An electron in a layer with image forces and an electric field: Temple and Lehmann bounds

In effective atomic units, H = −½ d²/dz² + 0.25/z + 0.005z acts in the 1D continuum region 0 < z < 10, with ψ = 0 on both walls. The 1/z term is the repulsion from an image charge. The electric force is 0.005, towards the left wall. Enclose E, the second level.

Bounds, including intermediate ones, are rounded outwards (lower ones down, upper ones up). Gaps and percentages come from the printed numbers.

If E < ρ ≤ E₃, the third level, then (H − E)(H − ρ) ≥ 0. That gives Temple's E ≥ ⟨H⟩ − variance/(ρ − ⟨H⟩) whenever ⟨H⟩ < ρ. Since 0.25/z + 0.005z ≥ 0.0706, and the third level without it is at least 0.4441, E₃ ≥ 0.5147. Rounding down, take ρ = 0.51.

Put z = 10x and write ψ = f(x). On 0 < x < 1,
  Hf = [−x f″ + (5 + 10x²)f]/(200x).
The measure is dx, and f needs f(0) = 0 and f(1) = 0. The first four basis functions are
  f₁ = x − x²,  Hf₁ = 7/200 − (1/40)x + (1/20)x² − (1/20)x³
  f₂ = x² − x³,  Hf₂ = −1/100 + (11/200)x − (1/40)x² + (1/20)x³ − (1/20)x⁴
  f₃ = x³ − x⁴,  Hf₃ = −(3/100)x + (17/200)x² − (1/40)x³ + (1/20)x⁴ − (1/20)x⁵
  f₄ = x⁴ − x⁵,  Hf₄ = −(3/50)x² + (1/8)x³ − (1/40)x⁴ + (1/20)x⁵ − (1/20)x⁶
i, j | ⟨fᵢ, fⱼ⟩ | ⟨fᵢ, Hfⱼ⟩ | ⟨Hfᵢ, Hfⱼ⟩
1, 1 | 1/30 | 11/2400 | 629/840000
1, 2 | 1/60 | 3/1400 | 869/3360000
2, 2 | 1/105 | 29/21000 | 1241/5040000
1, 3 | 1/105 | 17/14000 | 421/2520000
2, 3 | 1/168 | 59/63000 | 407/2016000
3, 3 | 1/252 | 361/504000 | 27947/138600000
1, 4 | 1/168 | 97/126000 | 181/1440000
2, 4 | 1/252 | 337/504000 | 691/3960000
3, 4 | 1/360 | 103/184800 | 216709/1108800000
4, 4 | 1/495 | 57/123200 | 491653/2402400000

The 2×2 secular equation 14000ε² − 6440ε + 613 = 0 has roots 0.13454 and 0.32547 (rounded up), so E ≤ 0.32547. Lehmann's vector, which maximizes the Temple bound, is near
  f = f₂ = x² − x³,
  Hf = −1/100 + (11/200)x − (1/40)x² + (1/20)x³ − (1/20)x⁴,
with ⟨H⟩ = 29/200 ≈ 0.14500 and variance 0.004829. Subtracting 0.004829/0.365 ≈ 0.01323 gives E ≥ 0.1317.
The 3×3 secular equation 6000000ε³ − 6645000ε² + 2027800ε − 165907 = 0 has roots 0.13238, 0.31776 and 0.65737 (rounded up), so E ≤ 0.31776. Lehmann's vector is near
  f = f₁ − 3f₃ = x − x² − 3x³ + 3x⁴,
  Hf = 7/200 + (13/200)x − (41/200)x² + (1/40)x³ − (3/20)x⁴ + (3/20)x⁵,
with ⟨H⟩ = 629/2000 ≈ 0.3145 and variance 0.03223. Subtracting 0.03223/0.1955 ≈ 0.1649 gives E ≥ 0.149.
The 4×4 secular equation ε⁴ − 2.260000ε³ + 1.589359ε² − 0.4001782ε + 0.03005671 ≈ 0 has roots 0.13236, 0.29754, 0.64285 and 1.1873 (rounded up), so E ≤ 0.29754. Lehmann's vector is near
  f = 2f₁ + 9f₂ − 36f₃ + 22f₄ = 2x + 7x² − 45x³ + 58x⁴ − 22x⁵,
  Hf = −1/50 + (61/40)x − (901/200)x² + 4x³ − (14/5)x⁴ + (29/10)x⁵ − (11/10)x⁶,
with ⟨H⟩ = 1733/5800 ≈ 0.29879 and variance 0.001121. Subtracting 0.001121/0.2112 ≈ 0.00531 gives E ≥ 0.29348.

More polynomials close the gap, which is given relative to Δ = E₃ − E ≈ 0.258:
functions | Ritz upper | Temple with Ritz's vector | Lehmann lower | gap/Δ | seconds
2 | 0.33 | 0.08 | 0.13 | 0.78 | 0.003
3 | 0.32 | 0.14 | 0.15 | 0.66 | 0.004
4 | 0.2976 | 0.2854 | 0.2939 | 0.014 | 0.004
5 | 0.2973 | 0.2897 | 0.2948 | 0.0097 | 0.006
7 | 0.296909 | 0.296822 | 0.296880 | 1.1e-4 | 0.01
9 | 0.296906420 | 0.296906130 | 0.296906332 | 3.4e-7 | 0.01
12 | 0.2969064168837 | 0.2969064168824 | 0.2969064168832 | 1.9e-12 | 0.02

The lower bound that each floor gives, with four functions (the last is min Hψ/ψ for a polynomial with two nodes):
floor | ρ | Lehmann
potential's minimum | 0.5147 | 0.29404
local energy | 0.554 | 0.29476
At ρ = 0.51, raising the lower bound from 0.2939 to 0.2969064168832 closes 81% of the 4-function gap.

Local-energy bounds on the same level as the outer wall moves:
outer wall's z | lower | upper
7 | 0.52800 | 0.52801
9 | 0.34926 | 0.34927
10 | 0.29690 | 0.29691
13 | 0.20624 | 0.20625